Casimir bounds for Cu₇Mn₆ as a gyroelongated hexagonal pyramid

Sites 1…6 are Mn²⁺ (s = 5/2); sites 7…13 are Cu²⁺ (s = 1/2). H = Σ J Sᵢ·Sⱼ over 30 bonds (model values, cm⁻¹):
J = 40 on 7–8, 7–12, 8–9, 9–10, 10–11, 11–12
J = 30 on 1–13, 2–13, 3–13, 4–13, 5–13, 6–13
J = 10 on 1–7, 1–8, 2–8, 2–9, 3–9, 3–10, 4–10, 4–11, 5–11, 5–12, 6–7, 6–12
J = 4 on 1–2, 1–6, 2–3, 3–4, 4–5, 5–6
Bound E₀, the lowest of its 5,971,968 energies, by splitting H into solvable pieces.

Bounds are rounded outwards (lower ones down, upper ones up). Gaps, the slack and its shares come from the printed numbers.

If H is a sum of pieces, E₀ is at least the sum of their lowest eigenvalues. S(A) sums the spins on the sites A, so S(A)² = Σ s(s+1) + 2Σ Sᵢ·Sⱼ. Two such spins of sizes a and b, coupled to c (written a ⊗ b → c), have S(A)·S(B) = [c(c+1) − a(a+1) − b(b+1)]/2. Images are under the 12 symmetries generated by (2 6)(3 5)(7 8)(9 12)(10 11) and (1 2 3 4 5 6)(7 8 9 10 11 12).

Minimizing each bond, E₀ ≥ −6×4×(5/2)×(5/2 + 1) − 12×10×(1/2)×(5/2 + 1) − 6×30×(1/2)×(5/2 + 1) − 6×40×(1/2)×(1/2 + 1) = −915. That would need S₁·S(2,6,7,8,13) = −2×8.75 − 3×1.75 = −22.75, below its minimum −18.75.

A star is a site with some of its neighbours. A linear program shares the couplings among stars:
  28 S₁₃·S(1…6) ≥ −28×(1/2)×(15 + 1) = −224
  2 S₁·S(2,6,13) ≥ −2×(5/2)×(11/2 + 1) = −32.5 [6 images]
  10 S₇·S(1,8,12) ≥ −10×(1/2)×(7/2 + 1) = −22.5 [12 images]
Pairs in several pieces get their full J: 2×2 = 4 on 1–2; 28 + 2 = 30 on 1–13; 4×10 = 40 on 7–8 (and pairs equivalent by symmetry). So E₀ ≥ −224 − 6×32.5 − 12×22.5 = −689. No weights do better: ⟨Sᵢ·Sⱼ⟩ = −179/24 on 1–2; −1.25 on 1–7; −4/3 on 1–13; −0.5 on 7–8 (and images) obeys all such inequalities at this energy. But it makes S(1,2,13)² = 18.25 + 2×(−179/24 − 2×4/3) = −2, below its minimum 0.75.

Adding triangles:
  22 S₁₃·S(1…6) ≥ −22×(1/2)×(15 + 1) = −176
  10 S₇·S(1,8,12) ≥ −10×(1/2)×(7/2 + 1) = −22.5 [12 images]
  2 S(1,2,13)² ≥ 2×(1/2)×(3/2) = 1.5; likewise S(1,6,13)², S(2,3,13)², S(3,4,13)², S(4,5,13)² and S(5,6,13)²
Pairs in several pieces get their full J: 22 + 2×4 = 30 on 1–13; 4×10 = 40 on 7–8 (and pairs equivalent by symmetry). Subtract the squares' s(s+1) terms, 12×0.75 + 24×8.75 = 219. So E₀ ≥ −176 − 12×22.5 + 6×1.5 − 219 = −656. Bicliques such as S(1,2)·S(8,13) gain nothing.

S(A)², S(B)² and S(A)·S(B) commute, so mixed pieces are solvable too, bonded or not:
  28.8 S₁₃·S(1…6) + 0.95 S(1…6)² is least at 1/2 ⊗ 7 → 13/2: 28.8×(−4) + 0.95×56 = −62
  −0.5 S₁·S(3,4,5,9,13) + 0.2 S(3,4,5,9,13)² is least at 5/2 ⊗ 5/2 → 5: −0.5×6.25 + 0.2×8.75 = −1.375 [12 images]
  −0.4 S(1,3,13)·S(5,11,12) + 0.05 S(1,3,13)² + 0.45 S(5,11,12)² is least at 11/2 ⊗ 3/2 → 7: −0.4×8.25 + 0.05×35.75 + 0.45×3.75 = 0.175 [6 images]
  3.2 S₇·S(1,6,8,12) + 0.25 S(1,6,8,12)² is least at 1/2 ⊗ 3 → 5/2: 3.2×(−2) + 0.25×12 = −3.4 [6 images]
  5 S(7,8)·S(1,9,12) + 11.25 S(7,8)² is least at 1 ⊗ 7/2 → 5/2: 5×(−4.5) + 11.25×2 = 0 [6 images]
  0.1 S₁·S₄ ≥ −0.1×(5/2)×(5/2 + 1) = −0.875; likewise S₂·S₅ and S₃·S₆
  0.2 S₇·S₈ ≥ −0.2×(1/2)×(1/2 + 1) = −0.15; likewise S₇·S₁₂, S₈·S₉, S₉·S₁₀, S₁₀·S₁₁ and S₁₁·S₁₂
  −10.5 S₇·S₉ ≥ −10.5×(1/2)×(1/2) = −2.625; likewise S₇·S₁₁, S₈·S₁₀, S₈·S₁₂, S₉·S₁₁ and S₁₀·S₁₂
Pairs in several pieces get their full J: 1.9 + 0.5 + 4×0.4 = 4 on 1–2; 1.9 + 2×0.4 + 0.1 − 2×0.4 − 4×0.5 = 0 on 1–3; 1.9 + 0.1 − 4×0.5 = 0 on 1–4; 5 + 3.2 + 0.9 + 0.5 + 0.4 = 10 on 1–7; 0.5 + 0.4 − 0.4 − 0.5 = 0 on 1–9; 0.4 − 0.4 = 0 on 1–10; 28.8 + 6×0.4 + 2×0.1 − 0.4 − 2×0.5 = 30 on 1–13; 22.5 + 2×5 + 2×3.2 + 0.9 + 0.2 = 40 on 7–8; 2×5 + 0.5 − 10.5 = 0 on 7–9; 2×0.4 − 2×0.4 = 0 on 7–13 (and pairs equivalent by symmetry). Subtract the squares' s(s+1) terms, 148.5×0.75 + 19.2×8.75 = 279.375. So E₀ ≥ −62 − 12×1.375 + 6×0.175 − 6×3.4 − 3×0.875 − 6×0.15 − 6×2.625 − 279.375 = −396.5.

Any state's mean energy bounds E₀ from above. A collinear state with 2, 4, 6, 7, 9, 11 down frustrates 1–8, 1–13, 2–9, 3–10, 3–13, 4–11, 5–12, 5–13, 6–7 and gives −3×37.5 − 6×25 − 6×12.5 − 6×10 + 6×12.5 + 3×37.5 = −210. In a coupled state Sᵢ acts as gᵢS(A) (projection theorem), with g = 1 at first. Joining A to B adds the energy K times the product S(A)·S(B), where K = Σ J gᵢgⱼ over the bonds between them:
  Align S(1,3,5) to 15/2: g = 1/3.
  Align S(2,4,6) to 15/2: g = 1/3.
  Align S(7,9) to 1: g = 1/2.
  Align S(10,12) to 1: g = 1/2.
  S(10,12) with S₁₁, 1 ⊗ 1/2 → 1/2: product (0.75 − 2 − 0.75)/2 = −1, K = 2×40×(1/2) = 40, energy −40; g scales by (2 − 1)/0.75 = 4/3 and −1/3.
  S₈ with S(10,11,12), 1/2 ⊗ 1/2 → 1: product (2 − 0.75 − 0.75)/2 = 0.25, K = 0, energy 0; g scales by 1/2 and 1/2.
  S(1,3,5) with S(2,4,6), 15/2 ⊗ 15/2 → 5: product (30 − 63.75 − 63.75)/2 = −48.75, K = 6×4×(1/3)×(1/3) = 8/3, energy −130; g scales by 1/2 and 1/2.
  S(7,9) with S(8,10,11,12), 1 ⊗ 1 → 0: product (0 − 2 − 2)/2 = −2, K = 2×40×(1/2)×(1/2) + 2×40×(1/3)×(1/2) = 100/3, energy −200/3.
  S(1…6) with S₁₃, 5 ⊗ 1/2 → 9/2: product (24.75 − 30 − 0.75)/2 = −3, K = 6×30×(1/6) = 30, energy −90.
So E₀ ≤ −40 − 130 − 200/3 − 90 = −980/3, with S = 9/2 carried by S(1…6,13).

method | certified E₀ | relative gap to −339.60
30 bonds | ≥ −915.00 | 169%
+ 279 stars | ≥ −689.00 | 103%
+ 18 triangles | ≥ −656.00 | 93%
+ 24 bicliques | ≥ −656.00 | 93%
46 pieces as above | ≥ −396.50 | 17%
best mixed pieces found on pairs, ≤ 6 connected sites, stars or bicliques (0.3 s) | ≥ −390.50 | 15%
SDP, ⟨O†O⟩ ≥ 0 for O linear in the spins (11 moments, <0.1 s) | ≥ −540.01 | 59%
SDP, O quadratic (255 moments, 0.4 s) | ≥ −351.14 | 3.4%
collinear | ≤ −210.00 | 38%
coupled | ≤ −326.66 | 3.8%
matrix-product state (80 multiplets kept, S = 9/2, 6 s) | ≤ −339.60 | 0

Uncertified ⟨Sᵢ·Sⱼ⟩, averaged over images, in the matrix-product state (coupled state in brackets): −5.54 (−5.42) on 1–2, −0.07 (0.00) on 1–7, −0.50 (−0.50) on 1–13, −0.45 (−0.44) on 7–8. The last split's slack, −339.6 + 396.5 = 56.9, divides among its pieces by how far their means in that state (from unrounded correlations) exceed their minima:
piece | mean | minimum | share with images
5 S(7,8)·S(1,9,12) + 11.25 S(7,8)² | 3.43 | 0 | 36%
3.2 S₇·S(1,6,8,12) + 0.25 S(1,6,8,12)² | −1.25 | −3.4 | 23%
−0.5 S₁·S(3,4,5,9,13) + 0.2 S(3,4,5,9,13)² | −0.61 | −1.375 | 16%
−0.4 S(1,3,13)·S(5,11,12) + 0.05 S(1,3,13)² + 0.45 S(5,11,12)² | 0.94 | 0.175 | 8%
28.8 S₁₃·S(1…6) + 0.95 S(1…6)² | −57.7 | −62 | 8%
−10.5 S₇·S₉ | −2.01 | −2.625 | 6%
0.1 S₁·S₄ | −0.44 | −0.875 | 2%
0.2 S₇·S₈ | −0.09 | −0.15 | 1%